Consistent marginals for the spin-½ XX cross-coupled ladder

Each cell n ∈ ℤ has spins aₙ and bₙ of length ½ (ħ = 1), and

H = Σₙ [aˣₙaˣₙ₊₁ + aʸₙaʸₙ₊₁ + bˣₙbˣₙ₊₁ + bʸₙbʸₙ₊₁ + aˣₙbˣₙ + aʸₙbʸₙ + aˣₙbˣₙ₊₁ + aʸₙbʸₙ₊₁ + bˣₙaˣₙ₊₁ + bʸₙaʸₙ₊₁].

Bound the ground-state energy per cell, e, by requiring a cluster's density matrix to look translation invariant.

Gaps and percentages come from the printed, rounded numbers, unless stated otherwise.

On the consecutive sites a₁, b₁, a₂, b₂, a₃ (written a₁…a₃), sharing each term equally among its copies gives

K = (1/2) (aˣ₁aˣ₂ + aʸ₁aʸ₂ + aˣ₂aˣ₃ + aʸ₂aʸ₃ + aˣ₁bˣ₁ + aʸ₁bʸ₁ + aˣ₂bˣ₂ + aʸ₂bʸ₂ + bˣ₁aˣ₂ + bʸ₁aʸ₂ + bˣ₂aˣ₃ + bʸ₂aʸ₃) + bˣ₁bˣ₂ + bʸ₁bʸ₂ + aˣ₁bˣ₂ + aʸ₁bʸ₂,

whose translates add up to H. The sectors of K begin at −1.03061 for total Sᶻ = ±½ (10 states), −0.668 for ±3/2 (5) and 0 for ±5/2 (1). So e ≥ −1.0307 (bounds are verified and rounded outwards). Averaged over translations, the true state has the same reduced density matrix (marginal) on a₁b₁a₂ and a₂b₂a₃, and minimizing ⟨K⟩ under that condition raises the bound to −1.0154. To see what matters, each row below requires one more operator to have the same mean on all its copies in the cluster. Each was picked for its gain and simplicity, from up to 13 tried at that step.

operator | copies' means in the previous optimal density matrix | e ≥ | part of the full gain so far | lost if only this row is dropped (from unrounded values)
bˣₙaˣₙ₊₁ + bʸₙaʸₙ₊₁ | −0.283, −0.227 | −1.0263 | 29% | 3%
aˣₙbˣₙ + aʸₙbʸₙ | 0.214, 0.202 | −1.0256 | 33% | 19%
aᶻₙbᶻₙ | 0.037, 0.027 | −1.0237 | 46% | 9%
bᶻₙaᶻₙ₊₁ | −0.063, −0.055 | −1.0228 | 52% | 10%
aᶻₙaᶻₙ₊₁ | −0.107, −0.098 | −1.0227 | 52% | 48%
aˣₙaˣₙ₊₁ + aʸₙaʸₙ₊₁ | −0.313, −0.335 | −1.0154 | 100% | 48%

The multipliers of these conditions add terms that cancel between translates. Rounded, they give the certificate

K′ = 1.089 (aˣ₁aˣ₂ + aʸ₁aʸ₂) − 0.089 (aˣ₂aˣ₃ + aʸ₂aʸ₃) + bˣ₁bˣ₂ + bʸ₁bʸ₂ + 0.966 (aˣ₁bˣ₁ + aʸ₁bʸ₁) + 0.034 (aˣ₂bˣ₂ + aʸ₂bʸ₂) + aˣ₁bˣ₂ + aʸ₁bʸ₂ + 0.616 (bˣ₁aˣ₂ + bʸ₁aʸ₂) + 0.384 (bˣ₂aˣ₃ + bʸ₂aʸ₃) + 0.278 aᶻ₁bᶻ₁ − 0.278 aᶻ₂bᶻ₂ − 0.317 bᶻ₁aᶻ₂ + 0.317 bᶻ₂aᶻ₃ − 0.819 aᶻ₁aᶻ₂ + 0.819 aᶻ₂aᶻ₃.

The sectors of K′ begin at −1.01572 for total Sᶻ = ±½, −0.719 for ±3/2 and 0 for ±5/2. So e ≥ −1.0158. The last row's −1.0154 uses the multipliers before rounding, in a separate certificate.

Matrix-product states of bond dimension χ give e ≤ −0.819 (χ = 2), −0.870 (χ = 4), −0.873 (χ = 8) and −0.874 (χ = 16 to 32). The best product state found has −0.750, so the correlation energy is about 0.124. The table's three lower bounds impose no condition, equal means for the terms of H, and equal marginals. The gap from the third to −0.874 is given relative to the correlation energy.

best cluster tried of each length | states | no condition | terms of H | marginals | gap | time
a₁…b₂ | 16 | −1.187 | −1.187 | −1.187 | 252% | 0.5 s
a₁…a₃ | 32 | −1.0307 | −1.0252 | −1.0154 | 114% | 0.05 s
a₁…b₃ | 64 | −0.962 | −0.958 | −0.958 | 68% | 0.07 s
a₁…a₄ | 128 | −0.953 | −0.938 | −0.929 | 44% | 0.1 s
a₁…b₄ | 256 | −0.948 | −0.929 | −0.929 | 44% | 0.3 s
a₁…a₅ | 512 | −0.933 | −0.915 | −0.907 | 27% | 3 s

Hence −0.907 ≤ e ≤ −0.874. The lower bound comes from the marginals on a₁…a₅, by a separate certificate that is not printed. On a₁…a₅, operators outside H close 20% of the gap left at −0.915.

uncertified mean | optimum on 5 spins | on 9 | trial state
aˣₙaˣₙ₊₁ + aʸₙaʸₙ₊₁ | −0.324 | −0.285 | −0.275
bˣₙbˣₙ₊₁ + bʸₙbʸₙ₊₁ | −0.344 | −0.284 | −0.275
aˣₙbˣₙ + aʸₙbʸₙ | 0.217 | 0.230 | 0.226
aˣₙbˣₙ₊₁ + aʸₙbʸₙ₊₁ | −0.307 | −0.283 | −0.275
bˣₙaˣₙ₊₁ + bʸₙaʸₙ₊₁ | −0.258 | −0.284 | −0.275
aᶻₙbᶻₙ | 0.022 | 0.020 | 0.024
bᶻₙaᶻₙ₊₁ | −0.065 | −0.058 | −0.054
aᶻₙaᶻₙ₊₁ | −0.103 | −0.061 | −0.054

The optimum has entropy 1.06 bits on a₁…a₃ but 1.73 on a₁b₁a₂, a drop that no translation-invariant state can have. On a₁…a₅ the drop is 0.68 bits.